Proving Temple's hypothesis for ¹Σ⁺, ³Σ⁺ and ³Π in He₂H₃⁵⁺ (line, R = 1.5 bohr)

Two electrons move in the continuum around fixed nuclei: He(1), H(1), H(2), He(2) and H(3) lie on a line in that order, with spacing R, where R = 1.5. In atomic units Ĥ = h₁ + h₂ + 1/r₁₂, with h = −∇²/2 − 2/r_He(1) − 1/r_H(1) − 1/r_H(2) − 2/r_He(2) − 1/r_H(3). Energies omit the nuclear repulsion, 1/1.5 + 3·2/1.5 + 1/3 + 2·2/3 + 1/4.5 + 4/4.5 + 2/6 ≈ 7.778. The point group is C∞v, of whose rotations about the z axis only multiples of 45° are used to sort the states. In each of the sectors ¹Σ⁺ (totally symmetric), ³Σ⁺ and ³Π (transforming like x), the levels are E₀ ≤ E₁ ≤ …, with each multiplet counted once. How much repulsion must a bound on E₁ keep for Temple's inequality to bound E₀?

Bounds are rounded outwards (lower ones and ρ down, upper ones up). Gaps and widths come from the printed numbers, and the gaps are rounded up.

For a normalized ψ of K symmetrized correlated Gaussians, λ = ⟨Ĥ⟩ is an upper bound and r = (Ĥ − λ)ψ is the residual. If λ < ρ ≤ E₁, then (Ĥ − E₀)(Ĥ − ρ) ≥ 0, which gives Temple's E₀ ≥ λ − ‖r‖²/(ρ − λ). Even with half its kinetic energy, h is certified to stay above −7.7. So with T the electrons' kinetic energy and any s > 0, Ĥ + c ≥ (T + s)/2 for c = 15.4 + s/2. Dividing the product by Ĥ + c discounts the residual's short wavelengths, and gives the weighted bound E₀ ≥ λ − μ(ρ + c)/(ρ − λ) for a certified μ ≥ 2⟨r|(T + s)⁻¹|r⟩. Both norms are rounded up far enough to cover the rounding of λ.

The states of h below −1.06 are counted by the eigenvalues above 1 of its Birman–Schwinger kernel. Expanding that in 1925 Sturmians, with a bound on the rest, shows that eigenvalue number 30 is at most 0.994, so there are only 29: 11×σ + 6×π + 2×δ + φ. Gaussian orbitals |i⟩ approximate those, and 4×σ + 3×π more, marked °, allow for correlation. Bounds on their residuals prove h ≥ Σ eᵢ|i⟩⟨i| − 1.06(1 − P), where P projects on all 39. These are the main ones used below, with their radius about the centre of charge, their mean inverse distance from each kind of centre (which shows where they sit) and their e:

orbital | √⟨r²⟩ | ⟨1/r_He(1)⟩ | ⟨1/r_H(1)⟩ | ⟨1/r_H(2)⟩ | ⟨1/r_He(2)⟩ | ⟨1/r_H(3)⟩ | e
1σ | 1.83 | 0.23 | 0.36 | 0.75 | 1.95 | 0.64 | −4.155
2σ | 2.61 | 1.76 | 0.86 | 0.41 | 0.26 | 0.18 | −3.724
3σ | 1.69 | 0.61 | 0.81 | 1.07 | 0.61 | 0.36 | −3.148
4σ | 2.49 | 0.53 | 0.74 | 0.63 | 0.58 | 0.71 | −2.508
1π | 2.1 | 0.30 | 0.45 | 0.60 | 0.58 | 0.37 | −2.254
5σ | 2.8 | 0.38 | 0.53 | 0.58 | 0.78 | 0.79 | −2.163
2π | 2.7 | 0.48 | 0.52 | 0.42 | 0.42 | 0.31 | −1.978
3π | 3.1 | 0.41 | 0.40 | 0.42 | 0.40 | 0.36 | −1.602
4π | 3.7 | 0.24 | 0.29 | 0.35 | 0.35 | 0.27 | −1.340
5π | 4.0 | 0.31 | 0.36 | 0.33 | 0.31 | 0.31 | −1.244
9π° | 3.5 | 0.50 | 0.48 | 0.41 | 0.56 | 0.31 | −0.525
15σ° | 3.7 | 0.40 | 0.29 | 0.45 | 1.41 | 0.79 | −0.414

Without repulsion a configuration has its bare energy, the sum of its e. A state with an electron outside P is only known to lie above −4.155 − 1.06 = −5.215, a ceiling on every bound from these orbitals. Bazley's projection restores part of the repulsion: by Cauchy–Schwarz, 1/r₁₂ is at least the operator that is (Q r₁₂ Q)⁻¹ on a set Q of configurations and 0 elsewhere, so that replacement lowers every level. A bound is set either by an eigenvalue of the matrix inside Q or by something left outside. Q starts from the lowest two configurations. Each later step adds the lowest one outside if that holds the bound down, and otherwise the one that gains most at that step. The first few give a certificate: with their bare energies D on a diagonal and a rounded matrix M ≥ Q r₁₂ Q, completing squares in D + M⁻¹ − x leaves as many negative ones as there are eigenvalues below x. That is done with the exact M⁻¹ and shown rounded, without terms under 0.0005, and rounding M and x can leave it a little below the table's row for the same configurations. The conclusions use each table's last row, and not these short certificates. Each table also shows how far below λ the two bounds on E₀ fall with that ρ, rounded up.

¹Σ⁺ has 15·16/2 (σ⊗σ) + 9·10/2 (π⊗π) + 2·3/2 (δ⊗δ) + 1·2/2 (φ⊗φ) = 169 configurations. With K = 256 (47 s), λ = −7.603605, ‖r‖² = 0.199, s = 5, c = 17.9 and μ = 1.88×10⁻⁵.

added to Q | its bare energy | ρ set by | ρ | ρ − λ | Temple gap | weighted gap
nothing |  | 1σ 2σ | −7.879 | −0.275395 | no bound | no bound
(1σ)² | −4.155 − 4.155 = −8.310 | (2σ)² | −7.448 | 0.155605 | 1.28 | 0.001263
1σ 2σ | −4.155 − 3.724 = −7.879 | (2σ)² | −7.448 | 0.155605 | 1.28 | 0.001263
(2σ)² | −3.724 − 3.724 = −7.448 | Q's matrix | −7.413 | 0.190605 | 1.05 | 0.001035
1σ 5σ | −4.155 − 2.163 = −6.318 | Q's matrix | −7.394 | 0.209605 | 0.950 | 0.000943
1σ 4σ | −4.155 − 2.508 = −6.663 | Q's matrix | −7.387 | 0.216605 | 0.919 | 0.000913
1σ 15σ° | −4.155 − 0.414 = −4.569 | Q's matrix | −7.382 | 0.221605 | 0.898 | 0.000893
all 169 |  | Q's matrix | −7.314 | 0.289605 | 0.688 | 0.000688

In this order it takes one configuration to lift ρ above λ. For the first three, with x = −7.415:

rows of M | rows of M⁻¹, to four decimals | diagonal of D + M⁻¹ − x
1.137  −0.203  0.021 | 0.8874  0.0438  −0.0055 | −0.0076
−0.203  4.078  −0.262 | 0.0438  0.2506  0.0497 | −0.2134
0.021  −0.262  1.302 | −0.0055  0.0497  0.7781 | 0.7451

The quadratic form is about 0.745(v₃ − 0.007v₁ + 0.067v₂)² − 0.217(v₂ − 0.204v₁)² + 0.0014v₁². Outside Q nothing is below 1σ 3σ at −7.303, so E₁ ≥ −7.415, against the table's −7.413.

³Σ⁺ has 15·14/2 (σ⊗σ) + 9·8/2 (π⊗π) + 2·1/2 (δ⊗δ) = 142 configurations. With K = 256 (50 s), λ = −7.600343, ‖r‖² = 0.157, s = 5, c = 17.9 and μ = 1.03×10⁻⁵.

added to Q | its bare energy | ρ set by | ρ | ρ − λ | Temple gap | weighted gap
nothing |  | 1σ 3σ | −7.303 | 0.297343 | 0.529 | 0.000368
1σ 2σ | −4.155 − 3.724 = −7.879 | 1σ 3σ | −7.303 | 0.297343 | 0.529 | 0.000368
1σ 3σ | −4.155 − 3.148 = −7.303 | Q's matrix | −6.890 | 0.710343 | 0.222 | 0.000160
3σ 4σ | −3.148 − 2.508 = −5.656 | Q's matrix | −6.883 | 0.717343 | 0.219 | 0.000159
1σ 4σ | −4.155 − 2.508 = −6.663 | Q's matrix | −6.876 | 0.724343 | 0.217 | 0.000157
1σ 5σ | −4.155 − 2.163 = −6.318 | 2σ 3σ | −6.872 | 0.728343 | 0.216 | 0.000156
2σ 3σ | −3.724 − 3.148 = −6.872 | Q's matrix | −6.870 | 0.730343 | 0.215 | 0.000156
all 142 |  | Q's matrix | −6.859 | 0.741343 | 0.212 | 0.000154

Dropping the repulsion already gives ρ > λ. For the first three, with x = −6.885:

rows of M | rows of M⁻¹, to four decimals | diagonal of D + M⁻¹ − x
4.13  −0.55  −0.01 | 0.2496  0.0557  0.0083 | −0.7444
−0.55  2.53  −0.43 | 0.0557  0.4170  0.0567 | −0.0010
−0.01  −0.43  3.17 | 0.0083  0.0567  0.3232 | 1.5522

The quadratic form is about 1.552(v₃ + 0.005v₁ + 0.037v₂)² − 0.744(v₁ − 0.074v₂)² + 0.0010v₂². Outside Q nothing is below 2σ 3σ at −6.872, so E₁ ≥ −6.885, against the table's −6.883.

³Π has 15·9 (σ⊗π) + 9·2 (π⊗δ) + 2·1 (δ⊗φ) = 155 configurations. With K = 256 (84 s), λ = −5.96127, ‖r‖² = 0.109, s = 5, c = 17.9 and μ = 5.34×10⁻⁵. This ψ also reaches ³Φ, which Bazley's bound puts above −5.215.

added to Q | its bare energy | ρ set by | ρ | ρ − λ | Temple gap | weighted gap
nothing |  | 1σ 2π | −6.133 | −0.17173 | no bound | no bound
1σ 1π | −4.155 − 2.254 = −6.409 | Q's matrix | −5.982 | −0.02073 | no bound | no bound
1σ 2π | −4.155 − 1.978 = −6.133 | 2σ 1π | −5.978 | −0.01673 | no bound | no bound
2σ 1π | −3.724 − 2.254 = −5.978 | Q's matrix | −5.771 | 0.19027 | 0.573 | 0.00341
1σ 5π | −4.155 − 1.244 = −5.399 | Q's matrix | −5.767 | 0.19427 | 0.562 | 0.00334
1σ 4π | −4.155 − 1.340 = −5.495 | Q's matrix | −5.763 | 0.19827 | 0.550 | 0.00327
1σ 9π° | −4.155 − 0.525 = −4.680 | Q's matrix | −5.761 | 0.20027 | 0.545 | 0.00324
all 155 |  | Q's matrix | −5.743 | 0.21827 | 0.500 | 0.00298

In this order it takes three configurations to lift ρ above λ. For the first three, with x = −5.773:

rows of M | rows of M⁻¹, to four decimals | diagonal of D + M⁻¹ − x
2.35  −0.65  −0.05 | 0.4503  0.0888  0.0078 | −0.1857
−0.65  3.30  −0.06 | 0.0888  0.3206  0.0066 | −0.0394
−0.05  −0.06  3.57 | 0.0078  0.0066  0.2803 | 0.0753

The quadratic form is about −0.186(v₁ − 0.478v₂ − 0.042v₃)² + 0.0757(v₃ + 0.137v₂)² + 0.0017v₂². Outside Q nothing is below 1σ 3π at −5.757, so E₁ ≥ −5.773, against the table's −5.771.

Below, E₀ is enclosed by λ and the smallest gap. Separate Ritz calculations bound E₁ from above. The width of E₀'s enclosure is given relative to the ionization energy (the ion's ground energy, from a separate trial function, less this level's upper bound: −4.140 + 7.603 = 3.463 for ¹Σ⁺, −4.140 + 7.600 = 3.460 for ³Σ⁺, −4.140 + 5.961 = 1.821 for ³Π).

sector | leading configurations of E₀ → E₁ (uncertified) | E₀ | width | E₁ | E₁ − E₀
¹Σ⁺ | 1σ 2σ (96%) → (1σ)² (84%) | [−7.604293, −7.603605] | 0.020% | [−7.314, −7.220] | [0.289, 0.385]
³Σ⁺ | 1σ 2σ (99%) → 1σ 3σ (95%) | [−7.600497, −7.600343] | 0.0045% | [−6.859, −6.824] | [0.741, 0.777]
³Π | 1σ 1π (75%) → 1σ 2π (65%) | [−5.96425, −5.96127] | 0.16% | [−5.743, −5.717] | [0.218, 0.248]

The second Ritz value of ψ's Gaussians, −5.715 in ³Π, is above E₁ and would be a false ρ. The lowest triplet is ³Σ⁺, as the same methods give ³Π ≥ −5.96425, ³Δ ≥ −5.365 and at least −5.215 in every other sector.